Casimir bounds for Ni₅ as a ring of 5 with second-neighbour bonds

All 5 sites are Ni²⁺ (s = 1). H = Σ J Sᵢ·Sⱼ over 10 bonds (model values, cm⁻¹):
J = 12 on 2–3, 3–4
J = 4 on 1–2, 1–5, 2–5, 4–5
J = −4 on 1–3, 1–4, 2–4, 3–5
Bound E₀, the lowest of its 243 energies, by splitting H into solvable pieces.

Bounds are rounded outwards (lower ones down, upper ones up). Gaps, the slack and its shares come from the printed numbers.

If H is a sum of pieces, E₀ is at least the sum of their lowest eigenvalues. S(A) sums the spins on the sites A, so S(A)² = Σ s(s+1) + 2Σ Sᵢ·Sⱼ. Two such spins of sizes a and b, coupled to c (written a ⊗ b → c), have S(A)·S(B) = [c(c+1) − a(a+1) − b(b+1)]/2.

Minimizing each bond, E₀ ≥ −4×4×1×(1 + 1) − 4×4×1×1 − 2×12×1×(1 + 1) = −96. That would need S₂·S(1,3,5) = −3×2 = −6, below its minimum −4.

A star is a site with some of its neighbours. A linear program shares the couplings among stars:
  2 S₂·S(1,3,5) ≥ −2×1×(3 + 1) = −8
  2 S₅·S(1,2,4) ≥ −2×1×(3 + 1) = −8
  2 S₁·S(2,5) ≥ −2×1×(2 + 1) = −6
  10 S₃·S(2,4) ≥ −10×1×(2 + 1) = −30
  2 S₄·S(3,5) ≥ −2×1×(2 + 1) = −6
  −4 S₁·S₃ ≥ −4×1×1 = −4
  −4 S₁·S₄ ≥ −4×1×1 = −4
  −4 S₂·S₄ ≥ −4×1×1 = −4
  −4 S₃·S₅ ≥ −4×1×1 = −4
Pairs in several pieces get their full J: 2×2 = 4 on 1–2, 1–5, 2–5, 4–5; 10 + 2 = 12 on 2–3, 3–4. So E₀ ≥ −8 − 8 − 6 − 30 − 6 − 4 − 4 − 4 − 4 = −74. No weights do better: ⟨Sᵢ·Sⱼ⟩ = −1.5 on 1–2, 1–5, 2–3, 3–4, 4–5; 1 on 1–3, 1–4, 2–4, 3–5; −1 on 2–5 obeys all such inequalities at this energy. But it makes S(1,2,5)² = 6 + 2×(−2×1.5 − 1) = −2, below its minimum 0.

Adding cliques:
  2 S(1,2,5)² ≥ 0
  12 S₃·S(2,4) ≥ −12×1×(2 + 1) = −36
  −4 S₁·S₃ ≥ −4×1×1 = −4
  −4 S₁·S₄ ≥ −4×1×1 = −4
  −4 S₂·S₄ ≥ −4×1×1 = −4
  −4 S₃·S₅ ≥ −4×1×1 = −4
  4 S₄·S₅ ≥ −4×1×(1 + 1) = −8
Subtract the squares' s(s+1) terms, 6×2 = 12. So E₀ ≥ −36 − 4 − 4 − 4 − 4 − 8 − 12 = −72. Bicliques such as S(1,2)·S(3,4,5) gain nothing.

S(A)², S(B)² and S(A)·S(B) commute, so mixed pieces are solvable too, bonded or not:
  (4/3) S₂·S(1,3,5) + (2/9) S(1,3,5)² is least at 1 ⊗ 3 → 2: (4/3)×(−4) + (2/9)×12 = −8/3
  (4/3) S₅·S(1,2,4) + (2/9) S(1,2,4)² is least at 1 ⊗ 3 → 2: (4/3)×(−4) + (2/9)×12 = −8/3
  (4/3) S₂·S(3,5) ≥ −(4/3)×1×(2 + 1) = −4
  −(40/9) S₃·S(1,5) + (10/9) S(1,5)² is least at 1 ⊗ 2 → 3: −(40/9)×2 + (10/9)×6 = −20/9
  (28/3) S₃·S(2,4) ≥ −(28/3)×1×(2 + 1) = −28
  −(40/9) S₄·S(1,2) + (10/9) S(1,2)² is least at 1 ⊗ 2 → 3: −(40/9)×2 + (10/9)×6 = −20/9
  (8/3) S₄·S(3,5) ≥ −(8/3)×1×(2 + 1) = −8
Pairs in several pieces get their full J: 20/9 + 4/3 + 4/9 = 4 on 1–2, 1–5; 4/9 − 40/9 = −4 on 1–3, 1–4, 2–4, 3–5; 28/3 + 2×4/3 = 12 on 2–3; 3×4/3 = 4 on 2–5; 28/3 + 8/3 = 12 on 3–4; 8/3 + 4/3 = 4 on 4–5. Subtract the squares' s(s+1) terms, (52/9)×2 = 104/9. So E₀ ≥ −8/3 − 8/3 − 4 − 20/9 − 28 − 20/9 − 8 − 104/9 = −184/3.

Any state's mean energy bounds E₀ from above. A collinear state with 2, 4 down frustrates 1–4, 1–5 and gives −2×12 − 6×4 + 2×4 = −40. In a coupled state Sᵢ acts as gᵢS(A) (projection theorem), with g = 1 at first. Joining A to B adds the energy K times the product S(A)·S(B), where K = Σ J gᵢgⱼ over the bonds between them:
  Align S(2,4) to 2: g = 1/2, inner bonds −4×1 = −4.
  Align S(3,5) to 2: g = 1/2, inner bonds −4×1 = −4.
  S(2,4) with S(3,5), 2 ⊗ 2 → 0: product (0 − 6 − 6)/2 = −6, K = 2×12×(1/2)×(1/2) + 2×4×(1/2)×(1/2) = 8, energy −48.
So E₀ ≤ −2×4 − 48 = −56, with S = 1 carried by S₁.

method | certified E₀ | relative gap to −57.566
10 bonds | ≥ −96.000 | 67%
+ 55 stars | ≥ −74.000 | 29%
+ 16 cliques | ≥ −72.000 | 25%
+ 25 bicliques | ≥ −72.000 | 25%
7 pieces as above | ≥ −61.334 | 6.5%
SDP, ⟨O†O⟩ ≥ 0 for O linear in the spins (10 moments, <0.1 s) | ≥ −82.927 | 44%
SDP, O quadratic (65 moments, <0.1 s) | ≥ −58.397 | 1.4%
collinear | ≤ −40.000 | 31%
coupled | ≤ −56.000 | 2.7%
diagonalization (blocks ≤ 15, <0.1 s) | −57.567 to −57.566 | 0

Uncertified ⟨Sᵢ·Sⱼ⟩ in the ground state (coupled state in brackets): 0.141 (0.000) on 1–2, −0.063 (0.000) on 1–3, 0.421 (0.000) on 1–4, −0.589 (0.000) on 1–5, −1.551 (−1.500) on 2–3, 0.963 (1.000) on 2–4, −1.384 (−1.500) on 2–5, −1.404 (−1.500) on 3–4, 0.919 (1.000) on 3–5, −1.454 (−1.500) on 4–5. The last split's slack, −57.566 + 61.334 = 3.768, divides among its pieces by how far their means in that state (from unrounded correlations) exceed their minima:
piece | mean | minimum | share
−(40/9) S₃·S(1,5) + (10/9) S(1,5)² | −0.67 | −20/9 | 41%
−(40/9) S₄·S(1,2) + (10/9) S(1,2)² | −1.40 | −20/9 | 22%
(28/3) S₃·S(2,4) | −27.58 | −28 | 11%
(4/3) S₂·S(1,3,5) + (2/9) S(1,3,5)² | −2.27 | −8/3 | 11%
(8/3) S₄·S(3,5) | −7.62 | −8 | 10%
(4/3) S₅·S(1,2,4) + (2/9) S(1,2,4)² | −2.56 | −8/3 | 3%
(4/3) S₂·S(3,5) | −3.913 | −4 | 2%

Diagonalization finds S = 1 for the ground state. It puts other total spins, led by 0, above −55.953, so at least 1.613 cm⁻¹ higher.